Frustrating spins 5/2 on a square pyramid

All 5 sites have spin s = 5/2. H = Σ J Sᵢ·Sⱼ over 8 bonds:
J = 2 on 1–5, 2–5, 4–5
J = 1 on 2–3, 3–4
J = x on 1–2, 1–4, 3–5
As x rises from 0, bound the first point x* at which the ground state's total spin changes.

Bounds are rounded outwards (lower ones down, upper ones up), and the intercepts and slopes of the states' lines are rounded up. Percentages come from the printed bounds.

Write H = A + xB. For x ≤ 0, Lieb–Mattis applies to the sublattices {1,2,4} and {3,5}, of spins 3×5/2 = 15/2 and 2×5/2 = 5, so S = 5/2. Let E be the lowest energy with S = 5/2, and F that of the other 12 sectors. Certified diagonalization (<0.1 s) gives, at x = 0:
S | multiplets | energy ≥ | slope ⟨B⟩ ≤
1/2 | 45 | −46.021 | 4.245
3/2 | 84 | −51.483 | 10.730
5/2 | 111 | −56.980 | 18.412
7/2 | 120 | −54.145 | 17.326
9/2 | 115 | −50.334 | 16.072
11/2 | 100 | −45.437 | 14.648
The 7 sectors left out have energy ≥ −39.317.

Split B into solvable pieces, with S(…) summing spins:
  S₁·S(2,4) ≥ −(5/2)×(5 + 1) = −15
  S₃·S₅ ≥ −(5/2)×(5/2 + 1) = −8.75
So B ≥ −15 − 8.75 = −23.75. By Weyl, F ≥ −54.145 − 23.75x while E's state at x = 0 gives E ≤ −56.979 + 18.412x, so x* ≥ 2.834/42.162 ≥ 0.0672.

E and F are concave, so they lie above their chords and below their states' lines ⟨A⟩ + x⟨B⟩. The spin holds while one of E's lines is under F's chords, and has changed once one of F's lines is under E's chords. A coarse scan first finds the spin changed at x = 1, so start there.
x = 1: E ≥ −43.625 with line −41.744 − 1.879x, and F ≥ −44.442 (S = 3/2) with line −40.843 − 3.598x.
  −56.979 + 18.412x minus F's chord is −2.834 at 0 and 5.875 at 1, so x* ≥ 1×2.834/8.709 ≥ 0.32.
  −40.843 − 3.598x minus E's chord is 16.137 at 0 and −0.816 at 1, so x* ≤ 1×16.137/16.953 ≤ 0.96.
x = 0.5: E ≥ −47.991 with line −56.477 + 16.975x, and F ≥ −46.385 (S = 3/2) with line −50.949 + 9.13x.
  [0, 0.5] is safe: at worst, at 0.5, −47.989 < −46.385.
  −56.477 + 16.975x minus F's chord is −1.6045 at 0.5 and 4.94 at 1, so x* ≥ 0.5 + 0.5×1.6045/6.5445 ≥ 0.62.
  −40.843 − 3.598x minus E's chord is 5.349 at 0.5 and −0.816 at 1, so x* ≤ 0.5 + 0.5×5.349/6.165 ≤ 0.94.
x = 0.8: E ≥ −44.001 with line −49.254 + 6.568x, and F ≥ −44.354 (S = 3/2) with line −46.737 + 2.981x.
  −56.477 + 16.975x minus F's chord is −1.6045 at 0.5 and 1.457 at 0.8, so x* ≥ 0.5 + 0.3×1.6045/3.0615 ≥ 0.65.
  −46.737 + 2.981x minus E's chord is 2.7445 at 0.5 and −0.3512 at 0.8, so x* ≤ 0.5 + 0.3×2.7445/3.0957 ≤ 0.77.
x = 0.7: E ≥ −44.947 with line −53.474 + 12.184x, and F ≥ −44.812 (S = 3/2) with line −49.032 + 6.029x.
  [0.5, 0.7] is safe: at worst, at 0.7, −44.945 < −44.812.
  −53.474 + 12.184x minus F's chord is −0.1332 at 0.7 and 0.6272 at 0.8, so x* ≥ 0.7 + 0.1×0.1332/0.7604 ≥ 0.717.
  −49.032 + 6.029x minus E's chord is 0.1353 at 0.7 and −0.2078 at 0.8, so x* ≤ 0.7 + 0.1×0.1353/0.3431 ≤ 0.740.
x = 0.75: E ≥ −44.4019 with line −51.5266 + 9.4998x, and F ≥ −44.5445 (S = 3/2) with line −48.0122 + 4.6237x.
  −53.474 + 12.184x minus F's chord is −0.1332 at 0.7 and 0.2085 at 0.75, so x* ≥ 0.7 + 0.05×0.1332/0.3417 ≥ 0.7194.
  −48.0122 + 4.6237x minus E's chord is 0.17139 at 0.7 and −0.142525 at 0.75, so x* ≤ 0.7 + 0.05×0.17139/0.313915 ≤ 0.7273.
x = 0.725: E ≥ −44.6572 with line −52.5658 + 10.9086x, and F ≥ −44.6695 (S = 3/2) with line −48.5561 + 5.361x.
  −52.5658 + 10.9086x minus F's chord is −0.11778 at 0.7 and 0.012435 at 0.725, so x* ≥ 0.7 + 0.025×0.11778/0.130215 ≥ 0.7226.
  −48.5561 + 5.361x minus E's chord is 0.1436 at 0.7 and −0.012175 at 0.725, so x* ≤ 0.7 + 0.025×0.1436/0.155775 ≤ 0.7231.

So 0.7226 ≤ x* ≤ 0.7231. The width is 0.069% of the lower end, and Weyl's bound reached 9.3% of that end. To first order in x, S = 3/2 would cross at (−51.483 + 56.98)/(18.412 − 10.73) ≈ 0.716. Classical spins start to cant near 0.610. Further diagonalization finds a ground state with S = 3/2 at x = 0.725 and 1; S = 1/2 at x = 1.5 and 2; S = 3/2 at x = 3 and 5; S = 5/2 at x = 10.